Bose–Bose mixture on the chain at filling 1/2 + 1/4

Each site of the infinite chain holds any number of bosons a and b, with n = n_a + n_b. A site has 2 neighbours.
H = −Σ_⟨ij⟩ K_ij + Σ u_i, with K_ij = a_i†a_j + ½b_i†b_j + h.c. and u = 2n_a(n_a − 1) + 2n_b(n_b − 1) + 2n_a n_b.
Bound e, the lowest energy per site at mean density ⟨n_a⟩ = 1/2 and ⟨n_b⟩ = 1/4.

Bounds and percentage ranges are rounded outwards (lower ends down, upper ends up). Gaps and other percentages come from the printed numbers.

Anderson's bound writes H as a sum of overlapping cluster Hamiltonians h, each at least its lowest level. A chemical potential handles the density: replacing u by v = u + 0.47n_a + 0.16n_b shifts e by 0.275. Each h conserves N = Σ n, so small N can be diagonalized (levels at or near the minimum are rounded down, to certified floors). For the tail of large N, h is bounded by a sum of one-site floors, since K_ij ≤ κ_i + κ_j with κ = n_a + ½n_b, and minimizing over the composition gives u ≥ (3/2)n² − 2n. Of the coefficients of n_a and n_b, the lower is used for n.
A bond has h = −K₁₂ + ½(v₁ + v₂). On |a, b⟩, |ab, 0⟩ (symmetrized) it is [0.315, −3/2; −3/2, 1.315]. For N = 0…4 the lowest levels, with their (N_a, N_b), are 0, −0.765 (1, 0), −0.7662 (1, 1), −0.253 (2, 1), 0.947 (2, 2). For whole n the floor is 0.75n² − 1.765n ≥ 2n − 4.545 on each end, so h ≥ 2N − 9.09, which is at least 0.91 from N = 5 on. So e ≥ −0.275 − 0.7662 ≥ −1.042.

For the star of bonds around a site, let h be 0.56u + 0.27n_a − 0.04n_b at the centre, plus the mean of 0.44u + 0.29n_a − 0.02n_b − K over its 2 neighbours. For N = 0…6 the lowest levels, with their (N_a, N_b), are 0, −0.502 (1, 0), −0.6711 (1, 1), −0.67 (2, 1), −0.431 (2, 2), 0.083 (3, 2), 0.814 (3, 3). For whole n the floor is 0.84n² − 1.85n ≥ n − 2.34 on the centre and 0.33n² − 0.795n ≥ n − 2.415 on each of 2 tips, so h ≥ N − 7.17, which is at least −0.17 from N = 7 on. The stars add up to H with u replaced by u + 0.56n_a − 0.06n_b, so e ≥ −0.265 − 0.6711 ≥ −0.937.

Trial states bound e from above. The best Gutzwiller product of one-site states that was found has probabilities P(0), P(1), … ≈ 0.356, 0.543, 0.097, 0.004, <0.001, … with |⟨a⟩| = 0.65 and |⟨b⟩| = 0.45. From its unrounded amplitudes, on-site energy 0.3089 and hopping −1.0527 give e ≤ −0.743. Products of clusters of 2 sites, holding 1/2 of the bonds, give −0.776. Matrix-product states of bond dimension 2, 4 and 8 give −0.822, −0.840 and −0.844.

In the table, a cluster's bonds first have equal weights within a class, each with its share of its ends. Then each u, n_a, n_b and bond gets its own weight. The chemical potential is optimized for every entry. Sectors up to the listed N are certified one by one, on symmetric states, which hold the lowest level by Perron–Frobenius. Gaps from the reweighted bounds to −0.844 are relative to T = 1.09, the size of the hopping energy in the matrix-product state.
clusters | sites | N ≤ | states in the largest sector | e ≥ (equal) | e ≥ (reweighted) | gap | seconds
bonds | 2 | 18 | 50 | −1.041 | −1.041 | 18% | 0.9
stars | 3 | 8 | 117 | −0.937 | −0.936 | 8.4% | 0.7
4 consecutive sites | 4 | 10 | 1568 | −0.927 | −0.917 | 6.7% | 4

Once averaged over the lattice's symmetries, a state has the same ⟨n⟩, ⟨u⟩ and ⟨K⟩ throughout each class, and reweighting exploits that. The optimum of the equally weighted 4 consecutive sites has these uncertified averages:
part | averages | its best share of the class's u or K
α: 2 sites of degree 1 | ⟨n⟩ = 0.75, ⟨u⟩ = 0.180 | 0.17
β: 2 sites of degree 2 | ⟨n⟩ = 0.75, ⟨u⟩ = 0.232 | 0.83
2 bonds α–β | ⟨K⟩ = 1.16 | 0.50
1 bond β–β | ⟨K⟩ = 1.10 | 0.50
After reweighting, ⟨u⟩ = 0.222 on sites and ⟨K⟩ = 1.14 on bonds. Leaving the weights of n, of u or of the bonds unoptimized gives −0.917, −0.924 or −0.924. With all weights free, also making equivalent sites agree on every P(n) up to n = 4 adds nothing visible. At the reweighted optimum (−0.917) the 4-site cluster has N = 3, and P(n) ≈ 0.338, 0.576, 0.085, 0.001, <0.001, … on a site of degree 2, against 0.341, 0.571, 0.086, 0.002, <0.001, … in the matrix-product state. Thus −0.917 ≤ e ≤ −0.844, and the Gutzwiller bound is too high by 9.2% to 16% of T.

With the hopping scaled by s, using reweighted 4 consecutive sites:
s | e ≥ | Gutzwiller e ≤
1/4 | −0.155 | −0.100
1/2 | −0.378 | −0.266
3/4 | −0.638 | −0.490
5/4 | −1.206 | −1.013
3/2 | −1.500 | −1.293
2 | −2.101 | −1.871
As e is concave in s, the true hopping energy at s = 1 is at least (−2.101 + 0.844)/1 = −1.257 and at most (−0.844 + 0.378)/0.5 = −0.932.